43 electrons with spin and two valleys in a two-dimensional parabolic dot

N = 43 electrons with spin and two valleys have H = Σ½(pᵢ² + rᵢ²) + ΣV(rᵢⱼ) on ℝ², in oscillator units, with V = 2/r for each of 903 pair distances r. E is the ground-state energy.

Bounds are rounded outwards (lower ones down, upper ones up). Gaps come from the printed numbers.

Filling shells gives 4 × 1 + 8 × 2 + 12 × 3 + 16 × 4 + 3 × 5 = 135 for V = 0, of which 134 is internal. Keeping fractions x of the internal kinetic energy and y of the trap leaves 134√(xy).

Tangent: convexity in r² gives 1/r ≥ 3/(2 × 4.55) − r²/(2 × 4.55³). Over 903 pairs that uses 43 × 2/4.55³ = 0.91299 of the trap, so E ≥ 1 + 134√0.08701 + 2709/4.55, at least 635.91.

Pairs: give them 0.7 of the kinetic energy and 0.97 of the trap, as 1.4p²/43 + 0.97r²/86 + 2/r each. Its levels are certified to be at least 0.7058 if even and 0.7075 if odd, and the Young diagram [4¹⁰,3] allows the most even pairs, (903 − 147)/2 = 378. So E ≥ 1 + 134√(0.3 × 0.03) + 378 × 0.7058 + 525 × 0.7075 ≥ 651.94. Giving them everything, as Hall and Post do, yields 652.20, which is better.

Onsager: centre a countercharge 43 on the centre of mass, ρ = 0, with surface density ∝ √(6² − ρ²). In the plane its potential is at least 32.25π(1 − ρ²/72)/6, and its self-energy is 554.7π/6. Spreading each electron on a sphere of radius 6/√129 costs at most √129/6. As field energy is positive, ΣV + 0.93811 × ½Σρᵢ² ≥ 2 × (435.660 − 81.398) up to rounding, so E ≥ 1 + 134√0.06189 + 708.524, at least 742.86.

From above, average the C(20, 3) determinants of least quanta at internal frequency Ω. By relative quanta q, with 1/r in units of √(πΩ/2):
q | pairs | ⟨1/r⟩ | product
0 | 319197/2432 | 1 | 131.249
1 | 155345/608 | 1/2 | 127.751
2 | 176679/1216 | 1/2 | 72.648
3 | 57515/304 | 3/8 | 70.948
4 | 48225/608 | 3/8 | 29.744
5 | 45585/608 | 5/16 | 23.430
6 | 24717/1216 | 5/16 | 6.352
7 | 525/76 | 35/128 | 1.889
8 | 567/2432 | 35/128 | 0.064
The sum is 464.075, so the energy is 1 + 67(Ω + 1/Ω) + 1163.264√Ω, and Ω = 0.23 gives E ≤ 865.60.

Relative to the shift 865.60 − 135, the gaps are 31% for the tangent, 29% for pairs and 17% for Onsager, so 742.86 ≤ E ≤ 865.60.

For other N:
N | free | tangent point | tangent bound | radius | Onsager | Ω | upper
21 | 47 | 3.65 | 190.58 | 4.8 | 206.23 | 0.26 | 257.89
42 | 130 | 4.55 | 611.13 | 5.95 | 712.48 | 0.23 | 831.75
44 | 140 | 4.6 | 661.00 | 6.05 | 773.73 | 0.23 | 899.95
86 | 378 | 5.7 | 2025.30 | 7.55 | 2495.88 | 0.2 | 2775.39